# Completing a square for each off-diagonal term: 3 electrons in 3 orbitals of Ni(OH)₂⁻ with its O4–H5 bond stretched to 1.80 Å

Ni(OH)₂⁻, bent to 120°, with its O4–H5 bond stretched from 0.96 to 1.80 Å. We keep 3 electrons in 3 localized ROHF/def2-SVP orbitals of the doublet, and freeze the other 44. Filled in the mean field: 1 = σ(O4–H5). Half filled: 2 = dyz(Ni). Empty: 3 = σ*(O4–H5). Only the repulsion integrals that round to at least 20 millihartree in size are kept, and the mean field of the others is included in h.

H = Σ h_pq E_pq + ½ Σ (pq|rs) (E_pq E_rs − δ_qr E_ps), where E_pq = a†_p↑ a_q↑ + a†_p↓ a_q↓. It is defined by these rounded integrals, in units of 10 millihartree, with h_pq = h_qp and (pq|rs) = (qp|rs) = (rs|pq). Any others are zero.
h11 = −88, h22 = −70, h33 = −71, h12 = 2, h13 = −6
(11|11) = 47, (11|22) = 21, (11|33) = 49, (22|22) = 97, (22|33) = 26, (33|33) = 57
(13|13) = 19
(22|12) = −2, (22|13) = 6, (22|23) = 3, (33|13) = 8

Proved bounds are rounded outwards, the gaps between them come from the printed numbers, and a number after “at most” is rounded up. Means, estimates and other approximate numbers below are rounded one at a time, so a list of them can miss its exact total in the last digit, and one that shows as zero may just be small. The bounds and gains that are used to compare choices come from unrounded coefficients, so a proof with rounded ones can differ from them. Choices that are combined are tuned again together, so their gains do not simply add.

The aim is to bound the lowest energy E with two up and one down electron from below, by using the Cauchy–Schwarz inequality to trade every term that moves electrons for terms that only count them.

## A trial state

H is small enough to diagonalize numerically, so we use the ground state and its energy to choose a short trial state, allowing up to nine configurations and 30 determinants in all. For an upper bound, mix these configurations, where |2↑0⟩ means a†_1↑ a†_1↓ a†_2↑ acting on the vacuum, and so on:
φ1 = |2↑0⟩
φ2 = |0↑2⟩
φ3 = |↑↑↓⟩ − |↓↑↑⟩
The determinant |2↑0⟩ has the energy −2·88 − 70 + 47 + 2·21 = −157. By the Slater–Condon rules, the lower triangle of ⟨φi|H + 157|φj⟩ is
φ1: 0
φ2: 19, 54
φ3: 0, −16, 86
Take ψ = 100 φ1 − 33 φ2 − 5 φ3. Then ⟨ψ|H + 157|ψ⟩ = −69724 and ⟨ψ|ψ⟩ = 11139, so E ≤ −157 − 69724/11139 ≤ −163.25.

## The terms to pay for

Write a1 = a_1↑ and b1 = a_1↓, x1 = a1†a1 and y1 = b1†b1 for their occupations, x1′ = 1 − x1, and so on. Let D be the part of H that is diagonal in these occupations. Measured from −157, D has the values
|2↑0⟩ 0, |↑↓↑⟩ 5, |↓↑↑⟩ 24, |↑↑↓⟩ 24, |20↑⟩ 36, |0↑2⟩ 54, |↑02⟩ 63, |↑20⟩ 68, |02↑⟩ 95

The amplitude of a single hop can depend on the other occupations. Wherever the hop can act, we can rewrite it by using x + x′ = 1 and the fixed numbers of electrons: the x′ add up to 1 and the y add up to 1. We choose the form whose pieces will be cheapest, which usually means factors that are rarely 1 in ψ:
a2†a1: 2 − 2 y2 becomes 2 y1 + 2 y3
b2†b1: 2 − 2 x2 becomes 2 x2′
a3†a1: −6 + 6 x2 + 6 y2 + 8 y3 becomes 6 y2 + 8 y3
b3†b1: −6 + 6 x2 + 6 y2 + 8 x3 becomes 8 x1′ + 2 x2′
b3†b2: 3 x2 becomes 3 x1′ + 3 x3′

The rest of H is then Σ t (X + X†), with these terms.

| term | X | t | 2t ⟨X⟩ in ψ |
| --- | --- | --- | --- |
| 1 | a1†b3†b1a3 | 19 | 0.09 |
| 2 | a3†b3†b1a1 | 19 | −11.26 |
| 3 | y1a2†a1 | 2 | 0.00 |
| 4 | y3a2†a1 | 2 | 0.00 |
| 5 | x2′b2†b1 | 2 | 0.00 |
| 6 | y2a3†a1 | 6 | 0.00 |
| 7 | y3a3†a1 | 8 | −0.24 |
| 8 | y2a3†a2 | 3 | 0.00 |
| 9 | x1′b3†b1 | 8 | −0.24 |
| 10 | x2′b3†b1 | 2 | 0.00 |
| 11 | x1′b3†b2 | 3 | 0.00 |
| 12 | x3′b3†b2 | 3 | 0.00 |

## Choosing how to factor each term

If X = ±A†B, and α and β are positive with αβ ≥ t², then
α A†A + β B†B + t (X + X†) = (αA ± tB)†(αA ± tB)/α + (β − t²/α) B†B ≥ 0.
So the term can be traded for −α A†A − β B†B, which is diagonal. In a state where these two have the means p and q, the best ratio is α/β = q/p, and the trade costs 2|t| √(pq). We want the factoring with the smallest pq, among those with at most two fermion operators in each factor. To estimate p and q, use ψ, adding 0.001 to the probability of every determinant, without normalizing again, so that none is free.

Term 1, a1†b3†b1a3:
(b3a1)†(b1a3): ⟨x1y3⟩ ≈ 0.0042 and ⟨x3y1⟩ ≈ 0.0042, which costs about 0.16
−(b1†a1)†(b3†a3): ⟨x1y1′⟩ ≈ 0.0062 and ⟨x3y3′⟩ ≈ 0.0062, which costs about 0.24
(a3†a1)†(b3†b1): ⟨x1x3′⟩ ≈ 0.903 and ⟨y1y3′⟩ ≈ 0.903, which costs about 34.31
(b1†b3)†(a1†a3): ⟨y1′y3⟩ ≈ 0.103 and ⟨x1′x3⟩ ≈ 0.103, which costs about 3.91
−(a3†b3)†(a1†b1): ⟨x3′y3⟩ ≈ 0.0032 and ⟨x1′y1⟩ ≈ 0.0032, which costs about 0.12
(a3†b1†)†(a1†b3†): ⟨x3′y1′⟩ ≈ 0.0042 and ⟨x1′y3′⟩ ≈ 0.0042, which costs about 0.16
Take −(a3†b3)†(a1†b1).

Term 2, a3†b3†b1a1:
(b3a3)†(b1a1): ⟨x3y3⟩ ≈ 0.09976 and ⟨x1y1⟩ ≈ 0.89975, which costs about 11.38
−(b1†a3)†(b3†a1): ⟨x3y1′⟩ ≈ 0.1018 and ⟨x1y3′⟩ ≈ 0.9017, which costs about 11.51
(a1†a3)†(b3†b1): ⟨x1′x3⟩ ≈ 0.103 and ⟨y1y3′⟩ ≈ 0.903, which costs about 11.59
(b1†b3)†(a3†a1): ⟨y1′y3⟩ ≈ 0.103 and ⟨x1x3′⟩ ≈ 0.903, which costs about 11.59
−(a1†b3)†(a3†b1): ⟨x1′y3⟩ ≈ 0.0988 and ⟨x3′y1⟩ ≈ 0.8987, which costs about 11.32
(a1†b1†)†(a3†b3†): ⟨x1′y1′⟩ ≈ 0.09976 and ⟨x3′y3′⟩ ≈ 0.89975, which costs about 11.38
Take −(a1†b3)†(a3†b1).

Term 7, y3a3†a1:
(b3a3)†(b3a1): ⟨x3y3⟩ ≈ 0.0998 and ⟨x1y3⟩ ≈ 0.0042, which costs about 0.33
−(a1†b3)†(a3†b3): ⟨x1′y3⟩ ≈ 0.09876 and ⟨x3′y3⟩ ≈ 0.00324, which costs about 0.29
(y3)†(a3†a1): ⟨y3⟩ ≈ 0.103 and ⟨x1x3′⟩ ≈ 0.903, which costs about 4.88
(a1†a3)†(y3): ⟨x1′x3⟩ ≈ 0.103 and ⟨y3⟩ ≈ 0.103, which costs about 1.65
Take −(a1†b3)†(a3†b3).

Term 11, x1′b3†b2:
(a1†b3)†(a1†b2): ⟨x1′y3⟩ ≈ 0.099 and ⟨x1′y2⟩ ≈ 0.001, which costs about 0.06
−(a1†b2†)†(a1†b3†): ⟨x1′y2′⟩ ≈ 0.102 and ⟨x1′y3′⟩ ≈ 0.004, which costs about 0.12
(x1′)†(b3†b2): ⟨x1′⟩ ≈ 0.103 and ⟨y2y3′⟩ ≈ 0.003, which costs about 0.11
(b2†b3)†(x1′): ⟨y2′y3⟩ ≈ 0.103 and ⟨x1′⟩ ≈ 0.103, which costs about 0.62
Take (a1†b3)†(a1†b2).

## Balancing the squares

Factor the other terms by the same rule. The bound will be the lowest value of what is left of D, so no determinant may be lowered too far. Each proof is tuned with a small margin for rounding and a slight preference for small α and β, which can lower its bound a little. With the ratios that suit ψ, |↑↑↓⟩ would be left at about −40.8. Shifting the ratios numerically, to make the lowest value as high as possible, gives these.

| term | t | X | α A†A | β B†B | slack in ψ |
| --- | --- | --- | --- | --- | --- |
| 1 | 19 | −(a3†b3)†(a1†b1) | 19 x3′y3 | 19 x1′y1 | 0.17 |
| 2 | 19 | −(a1†b3)†(a3†b1) | 50.2 x1′y3 | 7.2 x3′y1 | 0.11 |
| 3 | 2 | −(a1†b1)†(a2†b1) | 0.11 x1′y1 | 39 x2′y1 | 0.00 |
| 4 | 2 | −(a1†b3)†(a2†b3) | 0.06 x1′y3 | 67 x2′y3 | 0.01 |
| 5 | 2 | (a2†b2)†(a2†b1) | 2.26 x2′y2 | 1.77 x2′y1 | 0.00 |
| 6 | 6 | −(a1†b2)†(a3†b2) | 5.85 x1′y2 | 6.16 x3′y2 | 0.00 |
| 7 | 8 | −(a1†b3)†(a3†b3) | 5.38 x1′y3 | 11.9 x3′y3 | 0.32 |
| 8 | 3 | −(a2†b2)†(a3†b2) | 3.05 x2′y2 | 2.96 x3′y2 | 0.00 |
| 9 | 8 | (a1†b3)†(a1†b1) | 5.34 x1′y3 | 12 x1′y1 | 0.31 |
| 10 | 2 | (a2†b3)†(a2†b1) | 2.26 x2′y3 | 1.77 x2′y1 | 0.00 |
| 11 | 3 | (a1†b3)†(a1†b2) | 0.1 x1′y3 | 96 x1′y2 | 0.01 |
| 12 | 3 | (a3†b3)†(a3†b2) | 0.14 x3′y3 | 65 x3′y2 | 0.00 |

What is left of D is
|2↑0⟩ −7.2, |↑↓↑⟩ −0.31, |↓↑↑⟩ −7.11, |↑↑↓⟩ −7.04, |20↑⟩ −6.54, |0↑2⟩ −7.08, |↑02⟩ −6.26, |↑20⟩ −6.12, |02↑⟩ −6.85
Its lowest value gives E ≥ −157 − 7.2 = −164.2. That is at most 0.95 below the upper bound. The slacks in the table account for 0.93, and determinants that are left above the lowest for 0.01. Rounding accounts for the remaining 0.01.

## Looking for better squares

No ratios can do much better with these squares, because they can't rule out a mixture of determinants with about these probabilities, in which the terms lower the energy by as much as the squares allow:
|2↑0⟩ 0.789, |↑↓↑⟩ 0.000018, |↓↑↑⟩ 0.049, |↑↑↓⟩ 0.049, |20↑⟩ 0.00012, |0↑2⟩ 0.112, |↑02⟩ 0.000097, |↑20⟩ 0.000098, |02↑⟩ 0.00011
These are rounded, and any under 0.000001 are left out, so they may not add up to exactly 1.

A new square can help only if it rules that mixture out.
- Another factoring can help only if its pq is smaller for the mixture.
- Putting 1 = a†a + aa† between A† and B, for any spin orbital, gives factors with one more fermion operator, which lower fewer determinants.
- A square of two products lets its term lower the energy, whatever its sign in ψ. If the term doesn't really lower the energy, add a third product that cancels the other two on ψ. Its cross terms change other terms' coefficients.

For each term, we scan all the other factorings, and all the ways to insert 1 just once in its present factoring, to find which cost least for the mixture. We also scan the terms' factors for a third product that cancels well. The candidates are the most promising few of each kind, judged by their costs and by the terms' signs in ψ.

With the best unrounded ratios, the squares so far give about −164.16. Here are the candidates that the scan picks, with costs from the unrounded probabilities, and each with the rise from that when all the ratios are balanced again (computed, not proved).
1. Square a3†b3 − a1†b1 − 0.3 a1†b3 for term 1. That term's full cost for the mixture is 1.88, and it contributes 0.09 in ψ. Rise: 0.88.
2. Factor some of term 6 as (b2a3)†(b2a1). Its cost for the mixture goes from 0.00 to 0.00. Rise: 0.00.
3. Factor some of term 10 as −(a2†b1†)†(a2†b3†). Its cost for the mixture goes from 0.00 to 0.00. Rise: 0.00.
We add them in turn, largest rise first, and keep up to four that each gain more than 0.03 plus 6% of the gap to the upper bound, both alone and on top of those already kept. If together they close less than 15% of that gap, we keep none.
Take candidate 1, for a bound of about −163.28.

We scan again, and try two candidates, but none raises the bound by as much as 0.01 (computed, not proved).

## The improved proof

With |A|² = A†A, subtract
19|a3†b3 − a1†b1 − 0.3 a1†b3|², which takes 19 x3′y3 + 19 x1′y1 + 1.71 x1′y3 from D
That leaves t = 0 for term 1, t = 2.3 for term 7 and t = 2.3 for term 9.

| term | t | X | α A†A | β B†B | slack in ψ |
| --- | --- | --- | --- | --- | --- |
| 2 | 19 | −(a1†b3)†(a3†b1) | 57.2 x1′y3 | 6.32 x3′y1 | 0.01 |
| 3 | 2 | −(a1†b1)†(a2†b1) | 0.31 x1′y1 | 13 x2′y1 | 0.00 |
| 4 | 2 | −(a1†b3)†(a2†b3) | 0.07 x1′y3 | 62 x2′y3 | 0.01 |
| 5 | 2 | (a2†b2)†(a2†b1) | 2 x2′y2 | 2 x2′y1 | 0.00 |
| 6 | 6 | −(a1†b2)†(a3†b2) | 6 x1′y2 | 6 x3′y2 | 0.00 |
| 7 | 2.3 | −(a1†b3)†(a3†b3) | 0.53 x1′y3 | 10 x3′y3 | 0.01 |
| 8 | 3 | −(a2†b2)†(a3†b2) | 3 x2′y2 | 3 x3′y2 | 0.00 |
| 9 | 2.3 | (a1†b3)†(a1†b1) | 0.53 x1′y3 | 10 x1′y1 | 0.01 |
| 10 | 2 | (a2†b3)†(a2†b1) | 2 x2′y3 | 2 x2′y1 | 0.00 |
| 11 | 3 | (a1†b3)†(a1†b2) | 0.1 x1′y3 | 94 x1′y2 | 0.01 |
| 12 | 3 | (a3†b3)†(a3†b2) | 0.45 x3′y3 | 20 x3′y2 | 0.00 |

What is left of D is
|2↑0⟩ −6.32, |↑↓↑⟩ 0, |↓↑↑⟩ −5.31, |↑↑↓⟩ −5.45, |20↑⟩ 19, |0↑2⟩ −6.14, |↑02⟩ −1, |↑20⟩ 39, |02↑⟩ −5
Its lowest value gives E ≥ −157 − 6.32 = −163.32. That is at most 0.07 below the upper bound. The slacks in the table account for 0.05, the squares of three products for 0.00, and determinants that are left above the lowest for 0.02.

## Result

So −163.32 ≤ E ≤ −163.25 is proved for this Hamiltonian. The window is 0.07 wide (about 0.70 millihartree), against the 6.25 by which the upper bound lies below the lowest determinant. Diagonalizing in floating point gives E ≈ −163.28, which isn't part of the proof.